One electron in He₂H₂⁵⁺, with neighbouring nuclei 1.2 bohr apart

Nuclei of charges 2, 2, 1 and 1 are fixed in order round a rectangle whose first side is 1.2 bohr and whose second is 4/3 as long. In atomic units and in the continuum, an electron has h = −∇²/2 − Σ Zₖ/rₖ. Bound its lowest level E.

Final and intermediate bounds are rounded outwards (lower ones down, upper ones up), with their coefficients and those of P rounded in the safe direction and distances between nuclei down. Gaps come from the printed bounds.

1. The united atom. With kinetic shares 1/3, 1/3, 1/6, 1/6, h is an average of atoms of charge 6, so E ≥ −6²/2 = −18.

2. One function on each nucleus. With K = (κ² − ∇²)/2, each 1/rₖ is K/κ on e^(−κrₖ) and at most K/(2κ) on its K-orthogonal complement (Coulomb Sturmians). In K's inner product their normalized overlap is S = (1 + κd)e^(−κd) at distance d. So h's nth level is at least −κ²/2 if Σ Zₖ + λₙ ≤ 2κ, where λₙ is the nth largest eigenvalue of SₖₗZₗ.
At κ = 4.06, S is at most 0.0450 (d = 1.2), 0.0114 (d = 1.6) and 0.0028 (d = 2), and λ₁ is at most the largest row sum with the weights 1, 1, 0.027, 0.027:
nuclei 1 and 2: 2 + 2·0.0450 + 0.027·0.0114 + 0.027·0.0028 ≤ 2.091
nuclei 3 and 4: 1 + (0.027·0.0450 + 2·0.0114 + 2·0.0028)/0.027 ≤ 2.097
As 6 + 2.097 ≤ 2·4.06, E ≥ −4.06²/2 ≥ −8.242.

3. Sharing between pairs of nuclei. Take a charge 1 from each end of 1–2 and a charge 1 from each end of 1–3, 2–4, and share the kinetic energy in proportion to charge. That makes h an average of diatomics h′ with charges 3 and 3. Let R be a diatomic's length, and r₁ and r₂ the distances to its ends. Put ξ = (r₁ + r₂)/R, η = (r₂ − r₁)/R, x = η² and ψ = (ξ + c)^σ·e^(−pξ)P(x), with σ = 6R/(2p) − 1. Then h′ψ/ψ + 2p²/R² = (GP/P − f)/(2r₁r₂), where y = 1/(ξ + c),
f = σ[2pc + σ + 1 − 2(p(c² − 1) + cσ)y + (σ − 1)(c² − 1)y²] and GP = (1 − x)(p²P − 2P′ − 4xP″) + 4xP′.
By Barta's inequality, P > 0 and GP ≥ P·max f prove that h′ is at least −2p²/R². P comes from the power series, and a polynomial is nonnegative on [0, 1] if its coefficients' running sums are.
R = 1.2, p = 2.33: σ = 7.2/4.66 − 1 ≈ 0.54506, and c = 0.89 gives f ≤ 3.103 + 0.052y² ≤ 3.118 for 0 < y ≤ 1/1.89. P = 1 + 1.155x + 0.347x² + 0.049x³ has GP − 3.118P = 0.0009 + 0.0061895x + 0.0015028x² + 0.2874058x³ − 0.2660161x⁴, with running sums 0.0009, 0.0070895, 0.0085923, 0.2959981, 0.029982. So h′ ≥ −2·2.33²/1.2² ≥ −7.541.
R = 2, p = 3.5: σ = 12/7 − 1 ≈ 0.71429, and c = 0.9 gives f ≤ 5.725 + 0.032y + 0.039y² ≤ 5.753 for 0 < y ≤ 1/1.9. P = 1 + 3.248x + 2.361x² + 0.759x³ + 0.141x⁴ has GP − 5.753P = 0.001 + 0.008256x + 0.001417x² − 0.009027x³ + 1.770327x⁴ − 1.72725x⁵, with running sums 0.001, 0.009256, 0.010673, 0.001646, 1.771973, 0.044723. So h′ ≥ −2·3.5²/2² ≥ −6.125.
Hence E ≥ −(1/3)·7.541 − (2/3)·6.125 = −6.597.

4. A ball around each nucleus. For any vector field F, −∇² ≥ div F − F². Take F outward, of size Z(1 − x²) with x = r/a, in disjoint balls of radius a, and zero outside. In a ball that leaves the potential −W, with W ≤ Z²(1 − x²)²/2 + 2Zx/a + Σ Zₖ/(dₖ − ax), summed over the other nuclei at distances dₖ. That sum is convex, so it lies below its chord. The resulting quartic is convex for x ≥ 0.6, and below that x² − x⁴/2 ≥ 0.82x². Outside the balls the attraction is harmonic, so it peaks on a surface, where it's below W. Hence E ≥ −max W.
Nuclei 1 and 2, a = 0.6: the chord runs from 2/1.2 + 1/1.6 + 1/2 ≤ 2.792 to 2/0.6 + 1 + 1/1.4 ≤ 5.048, so
W ≤ 4.792 + 8.923x − 4x² + 2x⁴ ≤ max(4.792 + 0.6·8.923 − 0.36·3.28, 11.715) = 11.715.
Nuclei 3 and 4, a = 0.6: the chord runs from 1/1.2 + 2/1.6 + 2/2 ≤ 3.084 to 1/0.6 + 2 + 2/1.4 ≤ 5.096, so
W ≤ 3.584 + 5.346x − x² + x⁴/2 ≤ max(3.584 + 0.6·5.346 − 0.36·0.82, 8.43) = 8.43.
So E ≥ −11.715.

5. A trial state. Put e^(−s) at nucleus 1, with s = 2.1r. Its kinetic energy is (1/2)·2.1², and its potential is 2.1·v(s), with v = 1/s − (1/s + 1)e^(−2s).
Charge 2 at the centre: v = 1.
Charge 2 at distance 1.2: s = 2.52 and v ≥ 0.38778.
Charge 1 at distance 1.6: s = 3.36 and v ≥ 0.29605.
Charge 1 at distance 2: s = 4.2 and v ≥ 0.23781.
So E ≤ (1/2)·2.1² − 2.1·(2 + 2·0.38778 + 0.29605 + 0.23781) ≤ −4.744.

Result: −6.597 ≤ E ≤ −4.744. Relative to the trial state's total binding, 4.744, the gaps are 279% (united atom), 73.7% (Sturmians), 39.1% (pairs of nuclei) and 147% (balls). A Gaussian basis gives −5.238 (uncertified), 1.359 above the lower bound and 0.494 below the upper. The nuclei repel by 5/1.2 + 4/1.6 + 4/2 ≥ 8.666, so the total is at least 2.069, above the −2 of separated nuclei.

Second case. Nuclei of charges 2, 2, 1 and 1 are fixed in order round a rectangle whose first side is 2 bohr and whose second is 4/3 as long.

1. The united atom. As in the last case.

2. One function on each nucleus.
At κ = 4.01, S is at most 0.0030 (d = 2), 0.0003 (d = 2·4/3) and 0.0001 (d = 2·5/3), and λ₁ is at most the largest row sum with the weights 1, 1, 0.01, 0.01:
nuclei 1 and 2: 2 + 2·0.0030 + 0.01·0.0003 + 0.01·0.0001 ≤ 2.007
nuclei 3 and 4: 1 + (0.01·0.0030 + 2·0.0003 + 2·0.0001)/0.01 = 1.083
As 6 + 2.007 ≤ 2·4.01, E ≥ −4.01²/2 ≥ −8.041.

3. A ball around each nucleus.
Nuclei 1 and 2, a = 1: the chord runs from 2/2 + 1/2.666 + 1/3.333 ≤ 1.676 to 2 + 1/1.666 + 1/2.333 ≤ 3.029, so
W ≤ 3.676 + 5.353x − 4x² + 2x⁴ ≤ max(3.676 + 0.6·5.353 − 0.36·3.28, 7.029) = 7.029.
Nuclei 3 and 4, a = 1: the chord runs from 1/2 + 2/2.666 + 2/3.333 ≤ 1.851 to 1 + 2/1.666 + 2/2.333 ≤ 3.058, so
W ≤ 2.351 + 3.207x − x² + x⁴/2 ≤ max(2.351 + 0.6·3.207 − 0.36·0.82, 5.058) = 5.058.
So E ≥ −7.029.

4. A trial state. Put e^(−s) at nucleus 1, with s = 2r. Its kinetic energy is (1/2)·2², and its potential is 2·v(s), with v = 1/s − (1/s + 1)e^(−2s).
Charge 2 at the centre: v = 1.
Charge 2 at distance 2: s = 4 and v ≥ 0.24958.
Charge 1 at distance 2·4/3: s ≤ 5.3334 and v ≥ 0.18746.
Charge 1 at distance 2·5/3: s ≤ 6.6667 and v ≥ 0.14999.
So E ≤ (1/2)·2² − 2·(2 + 2·0.24958 + 0.18746 + 0.14999) ≤ −3.673.

Result: −7.029 ≤ E ≤ −3.673. Relative to the trial state's total binding, 3.673, the gaps are 390% (united atom), 119% (Sturmians) and 91.4% (balls). A Gaussian basis gives −3.876 (uncertified). The nuclei repel by 5/2 + 4/(2·4/3) + 4/(2·5/3) = 5.2, so the total is at least −1.829, above the −2 of separated nuclei.

Third case. Nuclei of charges 2, 2, 1 and 1 are fixed in order round a rectangle whose first side is 3 bohr and whose second is 4/3 as long.

1. The united atom. As in the last case.

2. A ball around each nucleus.
Nuclei 1 and 2, a = 1.5: the chord runs from 2/3 + 1/4 + 1/5 ≤ 1.117 to 2/1.5 + 1/2.5 + 1/3.5 ≤ 2.020, so
W ≤ 3.117 + 3.570x − 4x² + 2x⁴ ≤ max(3.117 + 3.570²/(4·3.28), 4.687) = 4.687.
Nuclei 3 and 4, a = 1.5: the chord runs from 1/3 + 2/4 + 2/5 ≤ 1.234 to 1/1.5 + 2/2.5 + 2/3.5 ≤ 2.039, so
W ≤ 1.734 + 2.139x − x² + x⁴/2 ≤ max(1.734 + 0.6·2.139 − 0.36·0.82, 3.373) = 3.373.
So E ≥ −4.687.

3. A trial state. Put e^(−s) at nucleus 1, with s = 2r. Its kinetic energy is (1/2)·2², and its potential is 2·v(s), with v = 1/s − (1/s + 1)e^(−2s).
Charge 2 at the centre: v = 1.
Charge 2 at distance 3: s = 6 and v ≥ 0.16665.
Charge 1 at distance 4: s = 8 and v ≥ 0.12499.
Charge 1 at distance 5: s = 10 and v ≥ 0.099999.
So E ≤ (1/2)·2² − 2·(2 + 2·0.16665 + 0.12499 + 0.099999) ≤ −3.116.

Result: −4.687 ≤ E ≤ −3.116. Relative to the trial state's total binding, 3.116, the gaps are 478% (united atom) and 50.4% (balls). The nuclei repel by 5/3 + 4/4 + 4/5 ≥ 3.466, so the total is at least −1.221, above the −2 of separated nuclei.